Intermediate Hamiltonians for a sum of two powers

In the continuum in three dimensions, H = −∇² + V(r) (ħ = 1, mass ½), with V(r) = r⁴ + √r. Bound the lowest level E with ℓ = 0 and with ℓ = 1, by splitting off a solvable harmonic Hamiltonian H₀ and projecting the rest on N functions. Errors, in brackets, are relative to the kinetic energy.

Bounds are rounded outwards (lower ones down, upper ones up). Errors come from the printed numbers.

Write H = H₀ + W with W > 0. By Cauchy–Schwarz, W ≥ Σ|i⟩(B⁻¹)ᵢⱼ⟨j| for any N functions, where Bᵢⱼ = ⟨i|1/W|j⟩. Bazley takes H₀'s lowest eigenstates, so the levels are bounded below by those of an N×N matrix, but capped at the first level of H₀ that is left out. Ritz's upper bound uses ⟨i|W|j⟩ in place of B⁻¹. Integrals and eigenvalues are enclosed in interval arithmetic, and errors are measured from the middle of a validated node count's interval. The tables give that matrix's lowest eigenvalue, the cap, and the resulting bounds.

For ℓ = 0, 4.714853 < E < 4.714854, with a kinetic energy near 2.61, and the next level is between 12.65843 and 12.65844, with a kinetic energy near 7.85. The base potential 2.25r² − 1.1 leaves W = 1.1 + √r − 2.25r² + r⁴. H₀'s levels begin 3.4, 9.4 and 15.4, and its first two reduced radial functions are r e^(−3r²/4) and (1 − r²)r e^(−3r²/4). In the first, ⟨1/W⟩ ≈ 0.873384, whose inverse 1.14497 replaces ⟨W⟩ ≈ 1.45375. For N = 2, with normalized functions, B ≈ [[0.8733839, 0.1361082], [0.1361082, 0.4452539]] and B⁻¹ ≈ [[1.20224, −0.367510], [−0.367510, 2.35825]].
N | matrix's lowest | cap | lower | Ritz | lower, next level
1 | 4.545 | 9.4 | 4.54 (6.7%) | 4.86 (5.6%) | 9.40 (42%)
2 | 4.583 | 15.4 | 4.58 (5.2%) | 4.738 (0.89%) | 11.77 (11%)
3 | 4.6898 | 21.4 | 4.689 (0.99%) | 4.726 (0.43%) | 12.49 (2.1%)
4 | 4.71285 | 27.4 | 4.7128 (0.079%) | 4.71565 (0.031%) | 12.49 (2.1%)
6 | 4.714014 | 39.4 | 4.71401 (0.032%) | 4.71499 (0.0052%) | 12.6542 (0.054%)

Lowering the base to 2.25r² − 10 makes W more nearly constant, but lowers the caps. In its lowest state, ⟨1/W⟩ ≈ 0.0977336, whose inverse 10.2319 replaces ⟨W⟩ ≈ 10.3537. For N = 2, with normalized functions, B ≈ [[0.0977336, 0.00602322], [0.00602322, 0.0791607]] and B⁻¹ ≈ [[10.2801, −0.782198], [−0.782198, 12.6920]].
N | matrix's lowest | cap | lower | Ritz | lower, next level
1 | 4.7319 | 0.5 | 0.50 (161%) | 4.86 (5.6%) | 0.5 (155%)
2 | 4.70798 | 6.5 | 4.7079 (0.27%) | 4.738 (0.89%) | 6.50 (78%)
3 | 4.71069 | 12.5 | 4.7106 (0.16%) | 4.726 (0.43%) | 12.50 (2.0%)
4 | 4.714451 | 18.5 | 4.71445 (0.015%) | 4.71565 (0.031%) | 12.640 (0.23%)
6 | 4.714686 | 30.5 | 4.71468 (0.0066%) | 4.71499 (0.0052%) | 12.6570 (0.018%)
The cap sets the lower bound on E at N = 1.
The lowered base gives the better lower bound on E at N = 2, 3, 4 and 6.

For ℓ = 1, 8.144794 < E < 8.144795, with a kinetic energy near 4.83, and the next level is between 17.12317 and 17.12318, with a kinetic energy near 10.8. With the base 2.25r² − 1.1, H₀'s levels begin 6.4, 12.4 and 18.4, and its first two reduced radial functions are r²e^(−3r²/4) and (1 − 3r²/5)r²e^(−3r²/4). In the first, ⟨1/W⟩ ≈ 0.762252, whose inverse 1.31190 replaces ⟨W⟩ ≈ 2.33215. For N = 2, with normalized functions, B ≈ [[0.762252, 0.305916], [0.305916, 0.421495]] and B⁻¹ ≈ [[1.85109, −1.34350], [−1.34350, 3.34760]].
N | matrix's lowest | cap | lower | Ritz | lower, next level
1 | 7.712 | 12.4 | 7.71 (9.0%) | 8.74 (12%) | 12.4 (44%)
2 | 8.018 | 18.4 | 8.01 (2.8%) | 8.165 (0.42%) | 15.9 (11%)
3 | 8.0733 | 24.4 | 8.073 (1.5%) | 8.165 (0.42%) | 16.80 (3.0%)
4 | 8.13755 | 30.4 | 8.1375 (0.15%) | 8.1497 (0.10%) | 16.94 (1.7%)
6 | 8.143865 | 42.4 | 8.14386 (0.019%) | 8.14490 (0.0022%) | 17.103 (0.19%)

Lowering the base to 2.25r² − 10 makes W more nearly constant, but lowers the caps. In its lowest state, ⟨1/W⟩ ≈ 0.0928157, whose inverse 10.7740 replaces ⟨W⟩ ≈ 11.2322. For N = 2, with normalized functions, B ≈ [[0.09281569, 0.01330176], [0.01330176, 0.07003628]] and B⁻¹ ≈ [[11.0755, −2.10353], [−2.10353, 14.6778]].
N | matrix's lowest | cap | lower | Ritz | lower, next level
1 | 8.274 | 3.5 | 3.50 (96%) | 8.74 (12%) | 3.5 (126%)
2 | 8.13491 | 9.5 | 8.1349 (0.20%) | 8.165 (0.42%) | 9.5 (71%)
3 | 8.13521 | 15.5 | 8.1352 (0.20%) | 8.165 (0.42%) | 15.5 (15%)
4 | 8.14267 | 21.5 | 8.1426 (0.045%) | 8.1497 (0.10%) | 17.103 (0.19%)
6 | 8.144612 | 33.5 | 8.14461 (0.0038%) | 8.14490 (0.0022%) | 17.1171 (0.056%)
The cap sets the lower bound on E at N = 1.
The lowered base gives the better lower bound on E at N = 2, 3, 4 and 6.